Building a superpotential for the tanh-regularized Coulomb potential in four dimensions, one function at a time

In the continuum in four dimensions, H = −½∇² + V(r) in atomic units, with V(r) = −tanh(0.5r)/r. Bound the lowest level E with ℓ = 0 and with ℓ = 2 by factorizing H. Errors are relative to the binding energy.

Bounds are rounded outwards (lower ones down, upper ones up). Errors come from the printed numbers, unless stated otherwise.

For ℓ = 0 and any φ(r), let A = d/dr − 3/(2r) + φ. On reduced radial functions H = ½A†A + L, where L = V + ½(φ′ + 3φ/r − φ²), so E ≥ inf L (Barta), as A†A ≥ 0. If the solution of Au = 0 has a finite norm and energy, it gives the upper bound ⟨L⟩. Maximizing inf L is a convex problem. Of 27 candidate terms, each step adds the one that does best and can be rounded and proved in interval arithmetic, with near ties going to the shorter formula. A few of the others, picked by rank, are compared with it, using unrounded and uncertified optima. The tables give each step's bounds, L at a few radii, and the time to round and prove the lower bound. Errors are measured from the middle of the node count's interval.

1. Alone, r/(25 + r²) leaves an error of 5.9%. Using r e^(−0.2r) instead would make it about the same, and using r/√(4 + r²) instead would make it 1.2 times as large. With φ = 4.3r/(25 + r²), L = −tanh(0.5r)/r + 8.6/(25 + r²) − 13.545r²/(25 + r²)² ≥ −0.1613, tightest at r ≈ 4.6. Here u = r^(3/2) (25 + r²)^(−2.15).
2. Adding r e^(−0.04r²) removes 48% of the error. That gain would be 58% as large with r e^(−0.05r), 13% with a constant and 11% with 1/(1 + r). With φ = 5.5r/(25 + r²) − 0.048r e^(−0.04r²), L = −tanh(0.5r)/r − 0.096e^(−0.04r²) + 0.00192r²e^(−0.04r²) − 0.001152r²e^(−0.08r²) + 11/(25 + r²) + 0.264r²e^(−0.04r²)/(25 + r²) − 20.625r²/(25 + r²)² ≥ −0.157, tightest at r ≈ 5.7. Here u = r^(3/2) (25 + r²)^(−2.75) exp(−0.6e^(−0.04r²)).
3. Adding r/√(4 + r²) removes 84% of the error. That gain would be 97% as large with r e^(−0.5r), 92% with 1/(5 + r) and 84% with 1/r. With φ = 4.97r/(25 + r²) − 0.056r e^(−0.04r²) + 0.0633r/√(4 + r²), φ′ = −4.97(5 + r)(r − 5)/(25 + r²)² + 0.00224(2r² − 25)e^(−0.04r²) + 0.2532/(4 + r²)^(3/2) and L ≥ −0.15307, tightest at r ≈ 3.4 and 6.4.
4. Adding r/(4 + r²) removes 61% of the error. That gain would be 87% as large with r/√(400 + r²). With φ = 0.3r/(25 + r²) + 0.0005r e^(−0.04r²) + 0.5418r/√(4 + r²) − 0.4388r/(4 + r²), φ′ = −0.3(5 + r)(r − 5)/(25 + r²)² + 0.00002(25 − 2r²)e^(−0.04r²) + 2.1672/(4 + r²)^(3/2) + 0.4388(2 + r)(r − 2)/(4 + r²)² and L ≥ −0.15263, tightest at r ≈ 0, 3.5 and 7.6.
5. Adding r e^(−r²) removes 83% of the error. That gain would be 93% as large with r/(1 + r²). With φ = 0.23r/(25 + r²) + 0.0023r e^(−0.04r²) + 0.54917r/√(4 + r²) − 0.4617r/(4 + r²) + 0.004r e^(−r²), φ′ = −0.23(5 + r)(r − 5)/(25 + r²)² + 0.000092(25 − 2r²)e^(−0.04r²) + 2.19668/(4 + r²)^(3/2) + 0.4617(2 + r)(r − 2)/(4 + r²)² + 0.004(1 − 2r²)e^(−r²) and L ≥ −0.152396, tightest at r ≈ 1.3, 3.2 and 6.3.

A validated node count gives −0.152346896 < E < −0.152346895.
step | lower | error | upper | error | L(0.9) | L(2.5) | L(4.2) | L(6.5) | L(10) | time
1 | −0.1613 | 5.9% | −0.1489 | 2.3% | −0.1520 | −0.1508 | −0.1608 | −0.1520 | −0.1179 | 20 ms
2 | −0.157 | 3.1% | −0.15198 | 0.24% | −0.1520 | −0.1480 | −0.1549 | −0.1563 | −0.1384 | 50 ms
3 | −0.15307 | 0.47% | −0.15214 | 0.14% | −0.15240 | −0.15297 | −0.15298 | −0.15305 | −0.1418 | 80 ms
4 | −0.15263 | 0.19% | −0.15234607 | 0.00054% | −0.15017 | −0.15215 | −0.15257 | −0.15258 | −0.15247 | 0.1 s
5 | −0.152396 | 0.032% | −0.1523468895 | 3.9×10⁻⁶% | −0.152169 | −0.152318 | −0.152344 | −0.152394 | −0.152216 | 0.2 s

Refitting without one term multiplies the final unrounded error by 18 (r/(25 + r²)), 1.5 (r e^(−0.04r²)), 17 (r/√(4 + r²)), 15 (r/(4 + r²)) and 5.7 (r e^(−r²)). At step 5 the dual optimum (uncertified), the lowest-energy distribution that these terms can't rule out, puts probabilities 0.068, 0.490, 0.434 and 0.008 at r ≈ 1.31, 3.15, 6.30 and 17.2. Its ⟨r⟩ ≈ 4.50 and ⟨V⟩ ≈ −0.242 compare with the true 4.50 and −0.242.

For ℓ = 2, L = V + ½(φ′ + 7φ/r − φ²).

1. Alone, a constant leaves an error of 0.32%. Using 1/(50 + r) instead would make it 20 times as large, and using e^(−0.02r) instead would make it 24 times as large. With φ = 0.2857, L = 0.99995/r − 0.040812245 − tanh(0.5r)/r ≥ −0.04082, tightest at r ≈ 13. Here u = r^(7/2) exp(−0.2857r).
2. Adding r e^(−0.04r²) removes 27% of the error. That gain would be 49% as large with e^(−0.2r). With φ = 0.285 − 0.0027r e^(−0.04r²), L = 0.9975/r − 0.0406125 − tanh(0.5r)/r − 0.0108e^(−0.04r²) + 0.0007695r e^(−0.04r²) + 0.000108r²e^(−0.04r²) − 0.000003645r²e^(−0.08r²) ≥ −0.040785, tightest at r ≈ 13. Here u = r^(7/2) exp(−0.285r − 0.03375e^(−0.04r²)).
3. Adding r/√(25 + r²) removes 21% of the error. That gain would be 91% as large with e^(−0.2r). With φ = 0.2782 − 0.001r e^(−0.04r²) + 0.00731r/√(25 + r²), φ′ = 0.00004(2r² − 25)e^(−0.04r²) + 0.18275/(25 + r²)^(3/2) and L ≥ −0.040765, tightest at r ≈ 7.4 and 55.

A validated node count gives −0.04069127 < E < −0.04069126.
step | lower | error | upper | error | L(5) | L(9.1) | L(13) | L(19) | L(30) | time
1 | −0.04082 | 0.32% | −0.0406830 | 0.020% | −0.03815 | −0.04079 | −0.04082 | −0.04081 | −0.04081 | 9 ms
2 | −0.040785 | 0.23% | −0.0406876 | 0.0090% | −0.040012 | −0.040676 | −0.040784 | −0.040744 | −0.040696 | 30 ms
3 | −0.040765 | 0.18% | −0.0406869 | 0.011% | −0.03944 | −0.040751 | −0.040764 | −0.040759 | −0.040762 | 80 ms

At step 3 the dual optimum (uncertified), the lowest-energy distribution that these terms can't rule out, puts probabilities 0.199, 0.708 and 0.093 at r ≈ 6.97, 13.9 and 50.2. Its ⟨r⟩ ≈ 15.9 and ⟨V⟩ ≈ −0.0813 compare with the true 14.1 and −0.0808.

These factorizations alone put the excitation energy between 0.11158 and 0.11171.